Bosons with pair hopping on the chain at filling 1

Each site of the infinite chain holds any number of bosons, n = b†b. A site has 2 neighbours.
H = −Σ_⟨ij⟩ K_ij + Σ u_i, with K_ij = b_i†b_j + ¼b_i†²b_j² + h.c. and u = (3/2)n(n − 1).
Bound e, the lowest energy per site at mean density ⟨n⟩ = 1.

Bounds and percentage ranges are rounded outwards (lower ends down, upper ends up). Gaps and other percentages come from the printed numbers.

Anderson's bound writes H as a sum of overlapping cluster Hamiltonians h, each at least its lowest level. A chemical potential handles the density: replacing u by v = u + 0.1n shifts e by 0.1. Each h conserves N = Σ n, so small N can be diagonalized (levels at or near the minimum are rounded down, to certified floors). For the tail of large N, h is bounded by a sum of one-site floors, since K_ij ≤ κ_i + κ_j with κ = ¾n + ¼n².
A bond has h = −K₁₂ + ½(v₁ + v₂). On |1, 1⟩, |2, 0⟩ (symmetrized) it is [0.1, −2; −2, 1.1]. For N = 0…4 the lowest levels are 0, −0.95, −1.4616, −1.456, −0.951. For whole n the floor is 0.5n² − 1.45n ≥ n − 2.9 on each end, so h ≥ N − 5.8, which is at least −0.8 from N = 5 on. So e ≥ −0.1 − 1.4616 ≥ −1.562.

For the star of bonds around a site, let h be 0.61u + 0.17n at the centre, plus the mean of 0.39u + 0.6n − K over its 2 neighbours. For N = 0…5 the lowest levels are 0, −0.475, −0.663, −0.6645, −0.478, −0.107. For whole n the floor is 0.665n² − 1.495n ≥ 0.3n − 1.13 on the centre and 0.1675n² − 0.3675n ≥ 0.3n − 0.665 on each of 2 tips, so h ≥ 0.3N − 2.46, which is at least −0.66 from N = 6 on. The stars add up to H with u replaced by u + 0.77n, so e ≥ −0.77 − 0.6645 ≥ −1.435.

Trial states bound e from above. The best Gutzwiller product of one-site states that was found has probabilities P(0), P(1), … ≈ 0.272, 0.499, 0.191, 0.034, 0.004, <0.001, … with |⟨b⟩| = 0.97. From its unrounded amplitudes, on-site energy 0.9561 and hopping −2.1615 give e ≤ −1.205. Products of clusters of 2 sites, holding 1/2 of the bonds, give −1.234. Matrix-product states of bond dimension 2, 4, 8 and 12 give −1.289, −1.304, −1.306 and −1.306.

In the table, a cluster's bonds first have equal weights within a class, each with its share of its ends. Then each u, n and bond gets its own weight. The chemical potential is optimized for every entry. Sectors up to the listed N are certified one by one, on symmetric states, which hold the lowest level by Perron–Frobenius. Gaps from the reweighted bounds to −1.306 are relative to T = 2.12, the size of the hopping energy in the matrix-product state.
clusters | sites | N ≤ | states in the largest sector | e ≥ (equal) | e ≥ (reweighted) | gap | seconds
bonds | 2 | 24 | 13 | −1.562 | −1.562 | 12% | 0.07
stars | 3 | 8 | 25 | −1.440 | −1.435 | 6.1% | 0.08
4 consecutive sites | 4 | 10 | 146 | −1.393 | −1.383 | 3.6% | 0.1
5 consecutive sites | 5 | 13 | 1204 | −1.370 | −1.357 | 2.4% | 0.5
6 consecutive sites | 6 | 15 | 7752 | −1.356 | −1.342 | 1.7% | 2
7 consecutive sites | 7 | 21 | 148148 | −1.348 | −1.333 | 1.3% | 98

Once averaged over the lattice's symmetries, a state has the same ⟨n⟩, ⟨u⟩ and ⟨K⟩ throughout each class, and reweighting exploits that. The optimum of the equally weighted 7 consecutive sites has these uncertified averages:
part | averages | its best share of the class's u or K
α: 2 sites of degree 1 | ⟨n⟩ = 1.00, ⟨u⟩ = 0.714 | 0.03
β: 2 sites of degree 2 | ⟨n⟩ = 1.01, ⟨u⟩ = 0.803 | 0.23
γ: 2 sites of degree 2 | ⟨n⟩ = 0.99, ⟨u⟩ = 0.789 | 0.46
δ: 1 site of degree 2 | ⟨n⟩ = 0.99, ⟨u⟩ = 0.784 | 0.28
2 bonds α–β | ⟨K⟩ = 2.17 | 0.11
2 bonds β–γ | ⟨K⟩ = 2.12 | 0.35
2 bonds γ–δ | ⟨K⟩ = 2.09 | 0.54
After reweighting, ⟨u⟩ = 0.800 on sites and ⟨K⟩ = 2.13 on bonds. Leaving the weights of n, of u or of the bonds unoptimized gives −1.333, −1.347 or −1.346. With all weights free, also making equivalent sites agree on every P(n) up to n = 4 adds nothing visible. At the reweighted optimum (−1.333) the 7-site cluster has N = 7, and P(n) ≈ 0.241, 0.543, 0.193, 0.022, 0.001, <0.001, … on a site of degree 2, against 0.244, 0.538, 0.193, 0.024, 0.001, <0.001, … in the matrix-product state. Thus −1.333 ≤ e ≤ −1.306, and the Gutzwiller bound is too high by 4.7% to 6.1% of T.

With the hopping scaled by s, using reweighted 6 consecutive sites:
s | e ≥ | Gutzwiller e ≤ | its largest |⟨b⟩|
1/4 | −0.088 (limited by the tail) | 0.000 | 0
1/2 | −0.377 | −0.239 | 0.85
3/4 | −0.827 | −0.686 | 0.94
5/4 | −1.888 | −1.760 | 0.98
As e is concave in s, the true hopping energy at s = 1 is at least (−1.888 + 1.306)/0.25 = −2.328 and at most (−1.306 + 0.827)/0.25 = −1.916.